Heat-bath dynamics of sequences of 5 letters with forbidden neighbours

Each site of an infinite chain holds one of a, b, c, d, e. There may be no string bd, be, cc, cd, ce, db, dc, dd, de, eb, ec, ed or ee. All allowed configurations have equal weight. At rate 1 each site is redrawn given all the others. Bound the generator's gap Δ in equilibrium.

All bounds are rounded outwards (lower ones down, upper ones up). The percentage width comes from the printed bounds, as does the percentage after “at least”, which is rounded down.

Minus the generator is H = Σhᵢ, with projectors hᵢ = 1 − (conditional average over site i). In each context, with a dot for that site, the odds of a:b:c:d:e are
1:1:1:1:1 in a·a
1:1:1:0:0 in a·b b·a b·b
1:1:0:0:0 in a·c b·c c·a c·b c·c
Elsewhere its value is forced.
The moves connect all fillings of 2 or more sites, so only constants are invariant.

Path coupling gives Δ ≥ κ if a one-site difference between two copies always heals faster, by κ, than it spreads. The same update rule extends to forbidden configurations, so the copies may pass through those. The difference heals at rate 1, and spreads at the total variation by which it shifts a neighbour's law. When the site beyond is a, b, c, d, e, that is:
difference | either side | worst total
a/b | 2/5, 0, 0, 0, 0 | 4/5
a/c | 3/5, 1/3, 0, 0, 0 | 6/5
a/d | 4/5, 2/3, 1/2, 0, 0 | 8/5
a/e | 4/5, 2/3, 1/2, 0, 0 | 8/5
b/c | 1/3, 1/3, 0, 0, 0 | 2/3
b/d | 2/3, 2/3, 1/2, 0, 0 | 4/3
b/e | 2/3, 2/3, 1/2, 0, 0 | 4/3
c/d | 1/2, 1/2, 1/2, 0, 0 | 1
c/e | 1/2, 1/2, 1/2, 0, 0 | 1
d/e | 0, 0, 0, 0, 0 | 0
So κ = 1 − 8/5 = −3/5, which fails.

H² is H plus anticommutators, and only nearby ones can be negative. They obey {hᵢ,hⱼ} ≥ −c(hᵢ + hⱼ), with c the largest canonical correlation below 1 between the two sites, given the rest. The leading cases, one for each nonzero value:
context | joint weights | c²
a··a | [[1,1,1,1,1], [1,1,1,0,0], [1,1,0,0,0], [1,0,0,0,0], [1,0,0,0,0]] | 225x³ − 139x² + 23x − 1 = 0, x = 0.379
a··b | [[1,1,1,0,0], [1,1,1,0,0], [1,1,0,0,0], [1,0,0,0,0], [1,0,0,0,0]] | 45x² − 16x + 1 = 0, x = (8 + √19)/45
a··c | [[1,1,0,0,0], [1,1,0,0,0], [1,1,0,0,0], [1,0,0,0,0], [1,0,0,0,0]] | 1/5
b··b | [[1,1,1,0,0], [1,1,1,0,0], [1,1,0,0,0], [0,0,0,0,0], [0,0,0,0,0]] | 1/9
So c ≤ 0.616: H² ≥ (1 − 2c)H has coefficient −0.232 and fails.

The transfer matrix on a, b, c, d, e is [[1,1,1,1,1], [1,1,1,0,0], [1,1,0,0,0], [1,0,0,0,0], [1,0,0,0,0]]. From x(x⁴ − 2x³ − 4x² + 2x + 2) = 0 its top eigenvalue is 3.030, with eigenvector (1, 0.7822, 0.5881, 0.3300, 0.3300). Unrounded, these give P(aa) = 0.152, P(ab) = 0.119, P(ac) = 0.0892, P(ad) = 0.0501, P(ae) = 0.0501, P(ba) = 0.119, P(bb) = 0.0928, P(bc) = 0.0698, P(ca) = 0.0892, P(cb) = 0.0698, P(da) = 0.0501, P(ea) = 0.0501, which add up to 1 before rounding.

Upper bounds. A test function Σₓe^(ikx)uₓ gives Δ ≤ f/S, its Dirichlet form over its variance, per site. Below, [w] is 1 where the string w occurs and 0 elsewhere. For u = [a] − [d] at k = π, f sums probability × rate × |change|² over one direction of each move that contributes: (d→a) 0.0501 × 1/5 × 4; (d→b) 0.0501 × 1/5 × 1; (d→c) 0.0501 × 1/5 × 1; (e→a) 0.0501 × 1/5 × 1; (e→d) 0.0501 × 1/5 × 1; a(b→a)a 0.0501 × 1/5 × 1; a(b→a)b 0.0392 × 1/3 × 1; a(b→a)c 0.0294 × 1/2 × 1; a(c→a)a 0.0501 × 1/5 × 1; a(c→a)b 0.0392 × 1/3 × 1; b(b→a)a 0.0392 × 1/3 × 1; b(b→a)b 0.0306 × 1/3 × 1; b(b→a)c 0.0230 × 1/2 × 1; b(c→a) 0.0698 × 1/3 × 1; c(b→a) 0.0698 × 1/2 × 1. S is the Fourier sum of the covariances at all distances, and both come from unrounded values. The best few distinct bounds from each length of string, with k the best multiple of π/2 or π/3 for each u:
u | mean | covariance at distance 0, 1, … | k | S | f | Δ ≤
[a] | 0.460 | 0.248, −0.0596, 0.0390 | π | 0.495 | 0.174 | 0.352
[c] | 0.159 | 0.134, −0.0253, 0.00935 | π | 0.2115 | 0.1127 | 0.533
[a] − [c] | 0.301 | 0.528, −0.117, 0.0768 | π | 1.01 | 0.379 | 0.376
[a] − [d] | 0.410 | 0.342, −0.116, 0.0549 | π | 0.764 | 0.234 | 0.307
[ac] | 0.0892 | 0.0813, −0.00796, 0.00176 | π | 0.1057 | 0.1010 | 0.956
[ad] | 0.0501 | 0.0476, −0.00251, 0.00295 | π | 0.06137 | 0.04004 | 0.653
Optimizing u on 2, 3, 4 sites (7, 28, 76 parameters, 0.05 s) gives Δ ≤ 0.241, 0.2245, 0.2244 at k = π.

Lower bounds. Let εₘ be the least nonzero level of m consecutive terms with the worst fixed boundary. Terms more than 1 apart commute, so their products are ≥ 0, and ‖h‖ ≤ 1. Squaring the block and adding its translates, as Knabe did, then gives Δ ≥ (mεₘ − 1)/(m − 1). Gosset and Mozgunov's weights j(m + 1 − j) on the terms give (35/32)(ε₅ − 1/7) at m = 5. A semidefinite program also finds a γ for which H² − γH splits into positive m-term pieces and positive distant products, so Δ ≥ γ.
m | largest matrix | εₘ ≥ | that boundary | Knabe | Gosset–Mozgunov | unknowns in the program | γ | seconds
2 | 12 | 0.3843 | a…a | none | none | 24 | fails (≈ −0.088) | 0.06
3 | 40 | 0.3245 | a…a | none | 0.0340 | 332 | 0.196 | 0.3
4 | 116 | 0.2936 | a…a | 0.0581 | 0.111 | 3381 | 0.2232 | 11
5 | 358 | 0.2747 | a…a | 0.0933 | 0.144 | – | not run | 0.3

So 0.2232 ≤ Δ ≤ 0.2244, a width of 0.53% of the upper bound. The level ε₅ exceeds Δ by at least 22%.